Lowest level of a dodecomino with free, repulsive and attractive walls

· · A · ·
· B C · ·
D E F G ·
H I J K L

In the union of these 12 unit squares, a particle has the energy ∫|∇ψ|² + ∮αψ², so that ∂ψ/∂n + αψ = 0 on the boundary. Here α = −1.5 along the top of D; α = 0.5 along the top of B and the top of A; and α = 0 (free, or Neumann) on every other wall. Bound the lowest eigenvalue λ, in the continuum, and decide its sign. Which shared edges matter most to the lower bound?

Bounds are rounded outwards (lower ones down, upper ones up). Gaps and losses come from the printed numbers.

A constant ψ gives λ ≤ (0.5×2 − 1.5×1)/12 = −1/24. Along a straight run of squares, the energy per unit probability is at least the lowest level of an interval with the same length and end coefficients.

direction | runs | length | α at the ends | level ≥
along x | A | 1 | 0, 0 | 0
along x | BC | 2 | 0, 0 | 0
along x | DEFG | 4 | 0, 0 | 0
along x | HIJKL | 5 | 0, 0 | 0
along y | ACFJ | 4 | 0, 0.5 | 0.072
along y | BEI | 3 | 0, 0.5 | 0.108
along y | DH | 2 | −1.5, 0 | −2.272
along y | GK | 2 | 0, 0 | 0
along y | L | 1 | 0, 0 | 0

No square's two runs are cheaper than D's, so slicing gives λ ≥ −2.272.

From above, try a piecewise bilinear ψ with these corner values:

 ·  ·  1  1  ·  ·
 ·  2  2  1  ·  ·
20  7  2  1  1  ·
 5  4  2  1  1  0
 3  3  2  1  1  0

Summed over A to L, ∫|∇ψ|² = (4 + 100 + 6 + 924 + 96 + 6 + 0 + 16 + 16 + 6 + 0 + 6)/6 = 590/3 and ∫ψ² = (58 + 424 + 84 + 3342 + 552 + 84 + 36 + 514 + 280 + 84 + 36 + 12)/36 = 2753/18. The integral of ψ² is 589/3 where α = −1.5 and 5 where α = 0.5. So λ ≤ −1716/2753 ≤ −0.6233.

Hersch's method gives each shared edge its own number p, and adds p∫ψ² over that edge to the energy on one side and −p∫ψ² on the other, which changes nothing in total. Each square then separates into intervals with these Robin coefficients at their ends (α at walls), and λ is at least the lowest square's level. The table gives each interval's two coefficients and its ground state, with rounded constants and coordinates measured within the square, and adds up the exact levels, each rounded down.

square | x ends: ground state | y ends: ground state | level ≥
A | (0, 0): 1 | (−1, 0.5): cosh(1.09(1−y) + 0.50) | −1.184
B | (0, 1.2): cos(0.918x) | (−1.3, 0.5): cosh(1.38(1−y) + 0.38) | 0.842 − 1.903 = −1.061
C | (−1.2, 0): cosh(1.37(1−x)) | (−0.1, 1): cos(0.781y + 0.13) | −1.869 + 0.609 = −1.260
D | (0, 1.7): cos(1.03x) | (1.1, −1.5): cosh(1.52y + 0.91) | 1.055 − 2.321 = −1.266
E | (−1.7, 1.1): cosh(1.72(1−x) + 0.75) | (0.9, 1.3): cos(1.35y − 0.59) | −2.973 + 1.829 = −1.144
F | (−1.1, 0.9): cosh(1.13(1−x) + 1.1) | (0, 0.1): cos(0.311y) | −1.269 + 0.096 = −1.173
G | (−0.9, 0): cosh(1.12(1−x)) | (0.1, 0): cos(0.311(1−y)) | −1.247 + 0.096 = −1.151
H | (0, 0.5): cos(0.653x) | (0, −1.1): cosh(1.28y) | 0.426 − 1.647 = −1.221
I | (−0.5, 1.1): sin(0.204(1−x) + 0.18) | (0, −0.9): cosh(1.12y) | 0.041 − 1.247 = −1.206
J | (−1.1, 1): cosh(1.11(1−x) + 1.5) | (0, 0): 1 | −1.239
K | (−1, 0.9): cosh(1.02(1−x) + 1.4) | (0, −0.1): cosh(0.322y) | −1.033 − 0.104 = −1.137
L | (−0.9, 0): cosh(1.12(1−x)) | (0, 0): 1 | −1.247

Hence λ ≥ −1.266, set by D. Subdividing tightens this. Each row below uses the optimal p on its grid for the lower bound, and Rayleigh–Ritz with piecewise biquadratic functions for the upper one. The best trial state's kinetic energy is 2.32. Graded parts grow as 1:3:5:… from both ends.

parts per side | numbers p | functions | lower | upper | gap/kinetic energy | time
1 | 15 | 67 | −1.245 | −1.046 | 8.6% | 6 ms
2 equal | 78 | 229 | −1.176 | −1.086 | 3.9% | 20 ms
4 graded | 348 | 841 | −1.128 | −1.102 | 1.1% | 30 ms
8 graded | 1464 | 3217 | −1.1125 | −1.1060 | 0.28% | 0.1 s
16 graded | 6000 | 12577 | −1.1083 | −1.1065 | 0.078% | 0.5 s

The attraction pulls λ below zero, which the constant trial state is the first to prove.

The undivided squares give −1.245 with optimal p. Here one edge at a time is held at p = 0, a plain Neumann cut, and the others are re-optimized.

edge | size of its best p | λ ≥ | loss
D–E | 1.76 | −2.217 | 0.972
D–H | 1.09 | −1.478 | 0.233
B–E | 1.37 | −1.354 | 0.109
E–I | 0.98 | −1.310 | 0.065
I–J | 1.12 | −1.267 | 0.022
B–C | 1.23 | −1.260 | 0.015
E–F | 1.10 | −1.260 | 0.015
H–I | 0.44 | −1.259 | 0.014
A–C | 1.03 | −1.248 | 0.003
J–K | 1.03 | −1.247 | 0.002
F–G | 0.96 | −1.247 | 0.002
K–L | 0.90 | −1.245 | <0.001
C–F | 0.06 | −1.245 | <0.001
G–K | 0.13 | −1.245 | <0.001

No other edge costs more than the last row.